²⁷Al in the p1/2–s1/2–d5/2 shell model with a surface delta force, spin 5/2

²⁷Al is modelled as seven protons and eight neutrons outside an inert ¹²C core, in the finite basis of the orbits 0p1/2, 1s1/2 and 0d5/2 at ε = 0, 3.1 and 3.9 MeV. They interact only through the surface delta force −4πA δ(Ω₁₂), with all radial integrals set to 1 and A = 2 MeV for pairs of isospin 0 and 1.2 MeV for isospin 1. Bound E, the lowest of the 164 levels with spin I = 5/2 and either parity.

Bounds are rounded outwards (lower ones down, upper ones up). Gaps come from the printed numbers, and each set of other percentages is rounded to sum to 100%.

Diagonal elements of the interaction V, in MeV:
p1/2–p1/2, J = 0, 1: −1.20, −2.00
p1/2–s1/2, J = 0, 1: −4.00, −2.67 (T = 0) and 0, −0.80 (T = 1)
p1/2–d5/2, J = 2, 3: −4.00, −2.29 (T = 0) and 0, −1.03 (T = 1)
s1/2–s1/2, J = 0, 1: −1.20, −2.00
s1/2–d5/2, J = 2, 3: −1.60, −4.00 (T = 0) and −1.44, 0 (T = 1)
d5/2–d5/2, J = 0…5: −3.60, −3.26, −0.82, −1.83, −0.34, −2.86
Between J = 0 pairs in p1/2, s1/2, d5/2, V ≈ [−1.20, −1.20, −2.08; −1.20, −1.20, −2.08; −2.08, −2.08, −3.60].

Average over all determinants of protons (p1/2)² (s1/2)² (d5/2)³, neutrons (p1/2)² (s1/2)² (d5/2)⁴. Pair counts times means of the unrounded V, isospin 0 then 1, are 3·(−2.000) + 3·(−1.200) for p1/2–p1/2, 4·(−3.000) + 12·(−0.600) for p1/2–s1/2, 7·(−3.000) + 21·(−0.600) for p1/2–d5/2, 3·(−2.000) + 3·(−1.200) for s1/2–s1/2, 7·(−3.000) + 21·(−0.600) for s1/2–d5/2 and 7·(−2.571) + 14·(−0.720) for d5/2–d5/2. With Σε = 39.7, this centroid, taken without regard to spin, is −93.98.

H is the sum over 105 pairs of V + (ε₁ + ε₂)/14, whose lowest eigenvalues, with their (J, T), are at least −5.586 (0⁺, 1), −5.453 (1⁺, 0), −5.266 (3⁺, 0), −3.779 (0⁻, 0) and −3.722 (2⁻, 0). So E ≥ 105·(−5.586) ≥ −586.53. By Sasaki's bound one pair state holds at most (15 − 1)/2 = 7 pairs, so filling the multiplets gives E ≥ 21·(−5.586) + 21·(−5.453) + 49·(−5.266) + 7·(−3.779) + 7·(−3.722) ≥ −542.36.

Minimizing ⟨H⟩ over two-body density matrices that obey necessary conditions gives a lower bound. Coupled to good angular momentum, the matrix has 30 entries, with ⟨I²⟩ = 35/4 (which fixes the spin only on average) and ⟨T²⟩ ≥ 3/4. D, Q and G require ⟨O†O⟩ ≥ 0 for O = aa, a†a† and a†a, and T1 and T2 require ⟨O†O + OO†⟩ ≥ 0 for a†a†a† and a†a†a, in blocks labelled by the rank, parity and isospin of O. Where a row's optimum clearly violates a block not yet imposed, one is named.
conditions | blocks, largest size | E ≥ | gap | violated eigenvalue | time
D | 16, 3 | −448.94 | 2405% | G(1⁺, 0): −13 | 30 ms
DQ | 32, 3 | −127.45 | 136% | G(1⁺, 0): −0.70 | 40 ms
DG | 36, 3 | −121.81 | 96% | Q(3⁺, 0): −0.17 | 40 ms
DQG | 52, 3 | −116.31 | 58% | T2(3/2⁺, 1/2): −0.21 | 40 ms
+T1 | 75, 8 | −116.31 | 58% | T2(3/2⁺, 1/2): −0.21 | 90 ms
+T2 | 102, 24 | −111.16 | 21% | – | 0.2 s
From above, diagonalization in the better parity sector (269 states, 60 ms) gives −108.15. So −111.16 ≤ E ≤ −108.15 MeV, with the lower bound from the +T2 row, whose own certificate isn't printed. Gaps to that upper bound are shares of 14.17 MeV, the trial state's gain below the centroid.

In the trial state, the DQG certificate's squares make up its gap of 8.16 MeV (G 58%, Q 42%). Of its 20 G blocks, these matter most. Listed, from unrounded values, are the lowest eigenvalue at the DQ optimum, the MeV lost if the block is dropped, its squares' value in the trial state, and the main transitions in its leading square.
block | eigenvalue | loss | value | transitions
(1⁺, 0) | −0.70 | 0.29 | 0.48 | 53% p1/2→p1/2, 29% d5/2→d5/2, 18% s1/2→s1/2
(3⁺, 0) | −0.40 | 0.24 | 1.36 | 38% s1/2→d5/2, 32% d5/2→d5/2, 30% d5/2→s1/2
(1⁻, 0) | −0.53 | 0.14 | 0.15 | 90% s1/2→p1/2, 10% p1/2→s1/2
(3⁺, 1) | −0.001 | 0.099 | 2.21 | 54% d5/2→d5/2, 27% s1/2→d5/2, 19% d5/2→s1/2
(3⁻, 0) | −0.32 | 0.056 | 0.18 | 88% d5/2→p1/2, 12% p1/2→d5/2
(2⁻, 0) | −0.32 | 0.045 | 0.19 | 93% d5/2→p1/2, 7% p1/2→d5/2

The orbits' occupations (uncertified), and the number of pairs in the fullest J = 0 isotriplet:
optimum | p1/2 | s1/2 | d5/2 | pairs
DQ | 3.44 | 2.75 | 8.81 | 7.48
DQG | 3.85 | 2.61 | 8.54 | 3.27
+T1 | 3.85 | 2.61 | 8.54 | 3.27
+T2 | 3.82 | 2.81 | 8.37 | 3.11
diagonalization | 3.92 | 2.83 | 8.25 | 2.97

The lowest level of each of these spins, with the same H, has these two lower bounds and upper bound:
I | DQG | +T2 | E ≤
1/2 | −117.05 | −112.56 | −106.05
3/2 | −116.88 | −112.05 | −108.71
5/2 | −116.31 | −111.16 | −108.15
7/2 | −115.04 | −109.86 | −106.13
9/2 | −113.12 | −108.15 | −104.43
11/2 | −110.66 | −105.94 | −101.41
13/2 | −107.73 | −103.08 | −99.89
These figures can't order I = 1/2, 5/2 or 7/2 against I = 3/2. Above the I = 3/2 level, I = 9/2 lies at 0.56 to 7.62, I = 11/2 lies at 2.77 to 10.64 and I = 13/2 lies at 5.63 to 12.16 MeV.